A lower bound worked in full for HBeSiH₂ with Si–H2 at 1.8 Å, (3e, 3o)

The model geometry is planar C2v, with these bond lengths in Å: Be–Si 2.12; Be–H1 1.34; Si–H2, Si–H3 1.49. Angles: Si–Be–H1 180°, H2–Si–Be 125°. From there Si–H2 is set to 1.8 Å, the pieces moving rigidly. H is the Coulomb Hamiltonian of 3 electrons in the 3 natural orbitals of a ²A″ CASSCF/cc-pVDZ solution, with 9 inner orbitals (8 a′, 1 a″) kept full.

Orbitals (Cs labels; main atomic weights):
1 (a′): σ(Si–H2); H2 1s 52%, Si 3p 38%
2 (a″): Si 3pπ
3 (a′): σ*(Si–H2); H2 1s 46%, Si 3p 35%

With E_pq = Σ_σ a†_pσ a_qσ, and leaving out the constant energy of the nuclei and inner orbitals, H = Σ h_pq E_pq + ½ Σ (pq|rs)(E_pq E_rs − δ_qr E_ps). The integrals below, rounded to whole millihartrees (mEh), define this finite model, whose lower bounds say nothing about the continuum. Those not related to them by permutation symmetry are zero.
h₁₁ = −1216, h₂₂ = −813, h₃₃ = −797, h₁₃ = 39
(11|11) = 498, (22|22) = 328, (33|33) = 501, (11|22) = 268, (11|33) = 482, (22|33) = 281
(12|12) = 12, (13|13) = 135, (23|23) = 16
(11|13) = −81, (12|23) = 12, (13|22) = 46, (13|33) = −88

Enclose its lowest doublet energy E by a trial state and a certificate short enough to check.

Energy bounds are rounded outwards (lower ones down, upper ones up), and floors on eigenvalues and the certificate's constant are rounded down. Gaps come from the printed energies.

The determinant Φ with occupations |210⟩ has E₀ = 2h₁₁ + h₂₂ + (11|11) + 2(11|22) − (12|12) = −2223. These orthogonal functions have its spin:
E₃₁²Φ/2, with coupling to Φ (13|13) = 135, lies −2h₁₁ + 2h₃₃ − (11|11) + (33|33) − 2(11|22) + 2(22|33) + (12|12) − (23|23) = 863 above it
E₂₁E₃₂Φ, with squared norm 2 and coupling to Φ −h₁₃ − (11|13) + 2(12|23) − (13|22) = 20
On Φ and these, H − E₀ has the lower triangle [0; 135, 863; 20, −9, 729]. The coefficients 1, −0.15, −0.03 give E ≤ −2223 − 21.7074/1.0243 ≤ −2244.19. Full CI, which is numerically exact, gives E ≤ −2244.481, so the correlation energy E₀ − E is 21.481 mEh.

On 3 electrons, H is a sum over pairs of K = (h + h′)/2 + v, where h and h′ act on the pair's two electrons and v is their repulsion. A doublet has on average 1.5 singlet and 1.5 triplet pairs. Each costs at least K's lowest eigenvalue for its spin (the D condition). The normalized pair 11 has 2×(−1216)/2 + 498 = −718.0, and 12 has (−1216 − 813)/2 + 268 ± 12. Here are K's blocks, as rounded lower triangles, each with a floor on its eigenvalues that was proved by exact elimination.
Singlet 11, 13, 22, 33: [−718.0; −87.0, −389.5; 12.0, 17.0, −485.0; 135.0, −96.9, 16.0, −296.0] ≥ −767.0
Singlet 12, 23: [−734.5; 77.5, −508.0] ≥ −758.5
Triplet 12, 23: [−758.5; −53.5, −540.0] ≥ −770.9
Triplet 13: −659.5
So E ≥ −1.5×767.0 − 1.5×770.9 ≥ −2306.9, a gap of 291% of the correlation energy.

Holes give the Q condition. The full shell has the Fock elements F₁₁ = −1216 + 498 + 2×268 − 12 + 2×482 − 135 = 635, F₂₂ = −813 + 328 + 2×268 − 12 + 2×281 − 16 = 585, F₃₃ = −797 + 501 + 2×482 − 135 + 2×281 − 16 = 1079 and F₁₃ = −50, and the energy tr(h + F) = −527. Its 3 holes have −F for h and the same repulsion, and form 1.5 singlet and 1.5 triplet pairs.
Singlet 11, 13, 22, 33: [−137.0; −79.2, −240.0; 12.0, 17.0, −257.0; 135.0, −89.1, 16.0, −578.0] ≥ −628.0
Singlet 12, 23: [−330.0; 83.0, −535.0] ≥ −564.4
Triplet 12, 23: [−354.0; −59.0, −567.0] ≥ −582.3
Triplet 13: −510.0
So E ≥ −527 − 1.5×628.0 − 1.5×582.3 ≥ −2342.5, a gap of 456%.

Subtracting squares first does better. Let γ_pq = ⟨E_pq⟩ and Γ_pq,rs = Σ_στ ⟨a†_pσ a†_qτ a_sτ a_rσ⟩ = Γ_qp,sr = Γ_rs,pq in a real state, so that ⟨H⟩ = Σ h_pq γ_pq + ½ Σ (pr|qs) Γ_pq,rs. ‖B‖² is ⟨B†B⟩ summed over any spin components, P†_pq = a†_p↑a†_q↓ + a†_q↑a†_p↓ (one term if p = q), and σ_pq = a†_p σ a_q with Pauli's matrices.
s₁ = ‖P†₁₃ − 0.58P†₁₁ − 0.09P†₃₃‖² = 2.3445 − 1.3364γ₁₁ − 1.0081γ₃₃ + 1.34γ₁₃ + 0.1682Γ₁₁,₁₁ + Γ₁₃,₁₃ + Γ₁₃,₃₁ + 0.00405Γ₃₃,₃₃ − 1.16Γ₁₁,₁₃ + 0.0522Γ₁₁,₃₃ − 0.18Γ₁₃,₃₃
s₂ = ‖P†₂₂ + 0.06P†₁₁‖² = 1.0036 − 0.0036γ₁₁ − γ₂₂ + 0.0018Γ₁₁,₁₁ + 0.5Γ₂₂,₂₂ + 0.06Γ₁₁,₂₂
s₃ = ‖σ₁₃ − 0.15σ₃₁ + 0.14σ₃₃ − 0.06σ₂₂‖² = 0.0675γ₁₁ + 0.0108γ₂₂ + 3.0588γ₃₃ − 0.126γ₁₃ − 2.045Γ₁₃,₁₃ − 1.0225Γ₁₃,₃₁ − 0.0108Γ₂₂,₂₂ + 0.0168Γ₂₃,₂₃ + 0.0336Γ₂₃,₃₂ − 0.0588Γ₃₃,₃₃ + 0.9Γ₁₁,₃₃ + 0.204Γ₁₂,₂₃ + 0.102Γ₁₂,₃₂ − 0.714Γ₁₃,₃₃

In ⟨H⟩ − 188.5s₁ − 145s₂ − 124s₃, these coefficients change:
constant: −2.3445×188.5 − 1.0036×145 ≥ −587.47
γ₁₁: −1216 + 1.3364×188.5 + 0.0036×145 − 0.0675×124 ≈ −971.94
γ₂₂: −813 + 145 − 0.0108×124 ≈ −669.34
γ₃₃: −797 + 1.0081×188.5 − 3.0588×124 ≈ −986.26
γ₁₃: 78 − 1.34×188.5 + 0.126×124 ≈ −158.97
Γ₁₁,₁₁: 249 − 0.1682×188.5 − 0.0018×145 ≈ 217.03
Γ₁₃,₁₃: 482 − 188.5 + 2.045×124 = 547.08
Γ₁₃,₃₁: 135 − 188.5 + 1.0225×124 = 73.29
Γ₂₂,₂₂: 164 − 0.5×145 + 0.0108×124 ≈ 92.84
Γ₂₃,₂₃: 281 − 0.0168×124 ≈ 278.92
Γ₂₃,₃₂: 16 − 0.0336×124 ≈ 11.83
Γ₃₃,₃₃: 250.5 − 0.00405×188.5 + 0.0588×124 ≈ 257.03
Γ₁₁,₁₃: −162 + 1.16×188.5 = 56.66
Γ₁₁,₂₂: 12 − 0.06×145 = 3.3
Γ₁₁,₃₃: 135 − 0.0522×188.5 − 0.9×124 ≈ 13.56
Γ₁₂,₂₃: 24 − 0.204×124 ≈ −1.3
Γ₁₂,₃₂: 92 − 0.102×124 ≈ 79.35
Γ₁₃,₃₃: −176 + 0.18×188.5 + 0.714×124 ≈ −53.53
Sharing each, unrounded, among its equal moments gives new integrals, and a new K.
Singlet 11, 13, 22, 33: [−537.87; −16.14, −358.73; 3.30, 16.97, −483.66; 13.56, −94.06, 16.00, −472.21] ≥ −540.78
Singlet 12, 23: [−540.64; −0.71, −537.05] ≥ −540.78
Triplet 12, 23: [−564.64; −0.58, −560.72] ≥ −564.73
Triplet 13: at least −505.32
So E ≥ −587.47 − 1.5×540.78 − 1.5×564.73 ≥ −2245.74, a gap of 5.9%, and with the short trial state −2245.74 ≤ E ≤ −2244.19.

What each square buys, with the weights optimized afresh each time:
square | E ≥ with those up to it | E ≥ with all but it
s₁ | −2289.0 | −2306.0
s₂ | −2262.3 | −2289.0
s₃ | −2245.8 | −2262.3

A semidefinite program over all squares of aa, a†a† and a†a (DQG) certifies −2244.724 (a gap of 1.1%, in 0.02 s). Adding T1 and T2′, the sums of two squares of cubic operators whose three-electron terms cancel, gives −2244.482 (exact but for rounding).